Lowest level of a quantum-well structure with 150 meV barriers

In this cross-section the outer rectangles reach to infinity. The inner columns are 8, 8 and 5 nm wide, and the inner rows, from the top, 4 and 5 nm high.

  1    2    3    4    5
 [6]  [7]  [8]  [9]  10
 11  [12] [13]  14   15
 16  [17]  18   19   20

Brackets mark the well material, with V = 0 and effective mass m = 0.067. Elsewhere V = 150 meV and m = 0.084. Bound the lowest level E of −∇·c∇ + V in the plane, where c = (38.1/m) meV·nm², and its binding energy below the continuum of the quantum wells. Then bound the probabilities of some well-occupied rectangles.

Bounds, including those on the binding energy and probabilities, are rounded outwards (lower ones down, upper ones up). Gaps, binding energies and the probabilities' ranges come from the printed bounds.

In meV and nm, c = 568.7 in the well and 453.6 outside. Motion along any one column or row costs at least that line's one-dimensional lowest level ε.

line | well widths | ε ≥
column 1, 6, 11, 16 | 4 nm | 75.2
column 2, 7, 12, 17 | unbounded | 0
column 3, 8, 13, 18 | 9 nm | 31
column 4, 9, 14, 19 | 4 nm | 75.2
column 5, 10, 15, 20 | no well | 150
row 1, 2, 3, 4, 5 | no well | 150
row 6, 7, 8, 9, 10 | unbounded | 0
row 11, 12, 13, 14, 15 | 16 nm | 13.4
row 16, 17, 18, 19, 20 | 8 nm | 36.1

The outermost lines put the continuum's edge between 36.1231 and 36.1232. With ε as the potential along the other axis, and the smaller c throughout, the adiabatic bound is E ≥ 20.2 by columns and 27.3 by rows. Hard walls around an 8 nm strip give E ≤ 568.7×π²/64 ≤ 87.8, too high to show binding.

Hersch's method gives each shared border its own number p, and adds p∫ψ² over that border to the energy on one side and −p∫ψ² on the other, which changes nothing in total. Each rectangle then separates into intervals with these Robin coefficients at their ends (c∂ψ/∂n + pψ = 0), and E is at least the lowest rectangle's level. The table gives each interval's two coefficients and its ground state, with rounded constants and coordinates measured within the rectangle, and adds up the exact levels, each rounded down.

rectangle | x ends: ground state | y ends: ground state | level ≥
1 | (open, −72): exp(0.159x) | (−218, open): exp(−0.481y) | 150 − 11.5 − 104.8 = 33.7
2 | (72, 6): cos(0.126x − 0.90) | (−238, open): exp(−0.525y) | 150 + 7.1 − 124.9 = 32.2
3 | (−6, 80): sin(0.111(8−x) + 0.56) | (−236, open): exp(−0.520y) | 150 + 5.6 − 122.8 = 32.8
4 | (−80, 186): sinh(0.136(5−x) + 0.35) | (−222, open): exp(−0.489y) | 150 − 8.5 − 108.7 = 32.8
5 | (−186, open): exp(−0.410x) | (−136, open): exp(−0.300y) | 150 − 76.3 − 40.8 = 32.9
6 | (open, −120): exp(0.211x) | (76, 218): cos(0.319y − 0.40) | −25.4 + 57.7 = 32.3
7 | (120, 10): sin(0.139x + 0.58) | (−42, 238): sin(0.193(4−y) + 0.43) | 11.0 + 21.2 = 32.2
8 | (−10, 136): sin(0.120(8−x) + 0.47) | (−34, 236): sin(0.207(4−y) + 0.46) | 8.1 + 24.3 = 32.4
9 | (−136, 280): sinh(0.220(5−x) + 0.48) | (82, 222): cos(0.324y − 0.42) | −27.5 + 59.7 = 32.2
10 | (−280, open): exp(−0.617x) | (138, 136): cos(0.354y − 0.71) | 150 − 172.9 + 56.6 = 33.7
11 | (open, −210): exp(0.463x) | (12, −76): cosh(0.205y + 0.13) | 150 − 97.3 − 19.0 = 33.7
12 | (210, 32): sin(0.178x + 0.45) | (34, 42): cos(0.159y − 0.36) | 18.0 + 14.3 = 32.3
13 | (−32, 222): sin(0.101(8−x) + 0.25) | (130, 34): cos(0.216y − 0.81) | 5.8 + 26.6 = 32.4
14 | (−222, 182): cosh(0.490(5−x) + 1.2) | (218, −82): sinh(0.135y + 0.29) | 150 − 109.0 − 8.3 = 32.7
15 | (−182, open): exp(−0.401x) | (86, −138): cosh(0.311y + 0.71) | 150 − 73.1 − 43.9 = 33.0
16 | (open, −230): exp(0.507x) | (open, −12): exp(0.0265y) | 150 − 116.7 − 0.4 = 32.9
17 | (230, 190): sin(0.245x + 0.55) | (open, −34): exp(0.0598y) | 34.2 − 2.1 = 32.1
18 | (−190, 90): cosh(0.419(8−x) + 0.51) | (open, −130): exp(0.287y) | 150 − 79.8 − 37.3 = 32.9
19 | (−90, 214): sinh(0.165(5−x) + 0.36) | (open, −218): exp(0.481y) | 150 − 12.3 − 104.8 = 32.9
20 | (−214, open): exp(−0.472x) | (open, −86): exp(0.190y) | 150 − 101.0 − 16.4 = 32.6

Hence E ≥ 32.1, set by rectangle 17. Subdividing tightens this. Each row below uses the optimal p on its grid for the lower bound, and Rayleigh–Ritz with piecewise biquadratic functions for the upper one. Those end in exponential tails.

parts per inner side | per open side | numbers p | lower | upper | gap/binding | time
1 | 1 | 31 | 32.38 | 36.06 | 142% | 10 ms
2 | 2 | 142 | 33.24 | 33.90 | 25% | 30 ms
4 | 4 | 604 | 33.460 | 33.549 | 3.4% | 70 ms
8 | 8 | 2488 | 33.514 | 33.536 | 0.85% | 0.3 s
16 | 17 | 10676 | 33.5292 | 33.5344 | 0.20% | 1.8 s

It binds by 2.5887 to 2.5940 meV (the table divides by the first), where the adiabatic bound allows 8.9 and the certificate 4.1.

Add a potential ±v where the ground state has probability P. As a trial state it gives E(±v) ≤ E ± vP, so with E ≤ 33.5344, Hersch's lower bounds on E(+v) and E(−v) confine P.

place | v | E(+v) ≥ | E(−v) ≥ | proved range of P | best trial state
17 | 1 | 33.8495 | 33.1472 | 31.5% to 38.8% | 35.1%
12 | 2 | 33.9992 | 33.0028 | 23.2% to 26.6% | 24.9%
13 | 2 | 33.7602 | 33.2521 | 11.2% to 14.2% | 12.7%
7 | 2 | 33.7245 | 33.2930 | 9.5% to 12.1% | 10.8%
the barrier | 5 | 33.8845 | 33.1309 | 7.0% to 8.1% | 7.5%